Classical Heisenberg spins on the Shastry–Sutherland lattice, with J₁, J₂, J₃ and J₄

The infinite Shastry–Sutherland lattice has sites (1,−2), (−2,−1), (2,1), (−1,2), repeated with periods (6,0) and (0,6), with metric R² = x² + y². Each site has a classical unit vector S in three dimensions, and H = Σ J Sᵢ·Sⱼ, counting each pair once, with couplings labelled by symmetry class.

class | R² | example | pairs per site
1 | 8 | (4,−1) to (2,1) | 1/2
2 | 10 | (2,1) to (−1,2) | 2
3 | 20 | (−2,−1) to (2,1) | 1
4 | 32 | (1,−2) to (5,2) | 1/2

Bound the ground-state energy per site, E₀, for (J₁, J₂, J₃, J₄) = (−4, 2, 1, 1), (−4, −1, 1, 1), (20, −11, 9, −9) and (−20, −5, 7, 1).

Decimal bounds are rounded outwards (lower ones down, upper ones up). Gaps come from the printed bounds.

The Luttinger–Tisza method relaxes |S| = 1 on every site to ⟨|S|²⟩ = 1 on average. The energy is then a quadratic form in Fourier modes, so E₀ ≥ min λ(k), where λ is the lowest eigenvalue of Λ = ½ Σ J e^(ik·r), summed over the separations r from one sublattice to another. Here k·r = ux + vy, and the sublattices are those of (2,1), (1,−2), (−1,2) and (−2,−1). The nonzero upper entries are
Λ₁₂ = Λ₃₄ = (1/2)J₂(e^(i(−u+3v)) + e^(i(−u−3v)))
Λ₁₃ = Λ₂₄ = (1/2)J₂(e^(i(3u+v)) + e^(i(−3u+v)))
Λ₁₄ = (1/2)J₁ e^(i(2u−2v)) + (1/2)J₃(e^(i(2u+4v)) + e^(i(−4u−2v))) + (1/2)J₄ e^(i(−4u+4v))
Λ₂₃ = (1/2)J₁ e^(i(−2u−2v)) + (1/2)J₃(e^(i(4u−2v)) + e^(i(−2u+4v))) + (1/2)J₄ e^(i(4u+4v))

Symmetric points of the zone, with some exact eigenvalues, are:
k₁ = (0°, 0°): (−J₁ − 2J₃ − J₄)/2 (×2), (J₁ − 4J₂ + 2J₃ + J₄)/2, (J₁ + 4J₂ + 2J₃ + J₄)/2
k₂ = (30°, 0°)
k₃ = (30°, 30°): (J₁ − 2J₃ + J₄)/2 (×2), (2J₃ − J₁ − J₄)/2 (×2)

For (−4, 2, 1, 1), in terms of each class's mean C = ⟨Sᵢ·Sⱼ⟩, the energy per site is E = −2C₁ + 4C₂ + C₃ + (1/2)C₄ ≥ −15/2. A squared sum of the spins a, b, c, … of a cluster is never negative, and averaging it over the cluster's symmetry images constrains these means. Brackets give the classes of its pairs. Elaborate squares can do better than simple ones, but are listed only where they match the best bound from λ.
On the triangle a (1,−2), b (2,1), c (5,2) [ab, bc in class 2; ac in 4], ⟨|a + 2b + c|²⟩ = 6 + 8C₂ + 2C₄, so L₁ = 3 + 4C₂ + C₄ ≥ 0.
On the square a (1,−2), b (−2,−1), c (2,1), d (−1,2) [ab, ac, bd, cd in 2; ad, bc in 3], ⟨|a + b + c + d|²⟩ = 4 + 8C₂ + 4C₃, so L₂ = 1 + 2C₂ + C₃ ≥ 0. So E + 9/2 = (1/2)L₁ + L₂ + 2(1 − C₁) ≥ 0.
In floating point, λ = −9/2, −3.2016, −5/2 at the symmetric points. The least found is −9/2, at k₁.
Collinear spins at azimuth k·r + φ on the site at r (one φ for each sublattice), with k = (0°, 0°), φ = (0°, 180°, 180°, 0°), all at polar angle 90° (as whenever none is given), have C = (1, −1, 1, 1) and E = −9/2. So E₀ = −9/2. Relative to the size of the upper bound, the gaps were 67% (bonds) and 0 (squares). The lower bound used only ⟨|S|²⟩ = 1, so it holds for every mode. The uniform mode has eigenvalue 7/2, so at magnetization M, E ≥ −9/2 + 8M², and a field h ≥ 16, which adds −hM, saturates the spins.

For (−4, −1, 1, 1), E = −2C₁ − 2C₂ + C₃ + (1/2)C₄ ≥ −11/2.
On the sites of L₂, ⟨|b + c − a − d|²⟩ = 4 − 8C₂ + 4C₃, so L₃ = 1 − 2C₂ + C₃ ≥ 0. So E + 7/2 = L₃ + 2(1 − C₁) + (1/2)(1 + C₄) ≥ 0.
Here λ = −5/2, −2.6926, −5/2 at the symmetric points. The least found is −3.1402, at k = (15.2°, 15.2°). A grid of N steps along each reciprocal period misses at most B(2π/N)²/8, where B sums bounds on Λ's second derivatives in those phases. With B = 2, the grids N = 8, 64, 8192 (refined only where needed, in interval arithmetic) have the least λ = −3.1400, −3.1400, −3.1402, and so prove E₀ ≥ −3.30, −3.1425, −3.1403. The eigenvector there would need |S|² = (0.47, 1.53, 1.53, 0.47) on the sublattices.
Coplanar spins with k = (0°, 20°), φ = (0°, 0°, 40°, 40°) have C = (1, 1/2, 1/4, −1/2) and E = −3. Noncoplanar spins, optimized in the 32-site cell with periods (12,12), (12,−12) (directions not listed), have C = (0.9947, 0.4150, −0.0699, −0.4842) and E ≤ −3.1314. So −3.1403 ≤ E₀ ≤ −3.1314. The gaps were 76% (bonds), 12% (squares) and 0.28% (Luttinger–Tisza).

For (20, −11, 9, −9), E = 10C₁ − 22C₂ + 9C₃ − (9/2)C₄ ≥ −91/2.
On (2,1), (−1,2), (1,4) [bc in 1; ab, ac in 2], L₄ = ⟨|b + c − a|²⟩ = 3 + 2C₁ − 4C₂ ≥ 0. So E + 49/2 = 9L₃ + L₄ + 8(1 + C₁) + (9/2)(1 − C₄) ≥ 0.
Here λ = −29/2, −18.2003, −7/2 at the symmetric points. The least found is −20.2909, at k = (12.6°, 12.6°). With B = 52/3, the grids N = 8, 64, 8192 have the least λ = −19.8809, −20.2861, −20.2909, and so prove E₀ ≥ −21.22, −20.307, −20.2910. The eigenvector there would need |S|² = (0.23, 1.77, 1.77, 0.23) on the sublattices.
Coplanar spins with k = (0°, 22.6°), φ = (0°, 0°, −90.3°, −90.3°) have C = (−0.713250, 0.378648, 0.143374, 0.999998) and E ≤ −18.6723. Noncoplanar spins, optimized in the 32-site cell with periods (12,12), (12,−12) (directions not listed), have C = (−0.70414, 0.31575, −0.14301, 0.97664) and E ≤ −19.6698. So −20.2910 ≤ E₀ ≤ −19.6698. The gaps were 131% (bonds), 25% (squares) and 3.2% (Luttinger–Tisza).

For (−20, −5, 7, 1), E = −10C₁ − 10C₂ + 7C₃ + (1/2)C₄ ≥ −55/2. Better, E + 35/2 = 5L₃ + 10(1 − C₁) + 2(1 + C₃) + (1/2)(1 + C₄) ≥ 0.
Here λ = −25/2, −11.6297, −33/2 at the symmetric points. The least found is −33/2, at k₃. With B = 28/3, the grids N = 8, 64, 8192 each have the least λ = −33/2, and so prove E₀ ≥ −17.22, −16.512, −16.5001.
Coplanar spins with k = (30°, 30°), φ = (0°, 0°, 120°, 0°) have C = (1, 0, −1, 1) and E = −33/2. So −16.5001 ≤ E₀ ≤ −33/2. The gaps were 67% (bonds), 6.1% (squares) and 0.00061% (Luttinger–Tisza, all from the grid and rounding).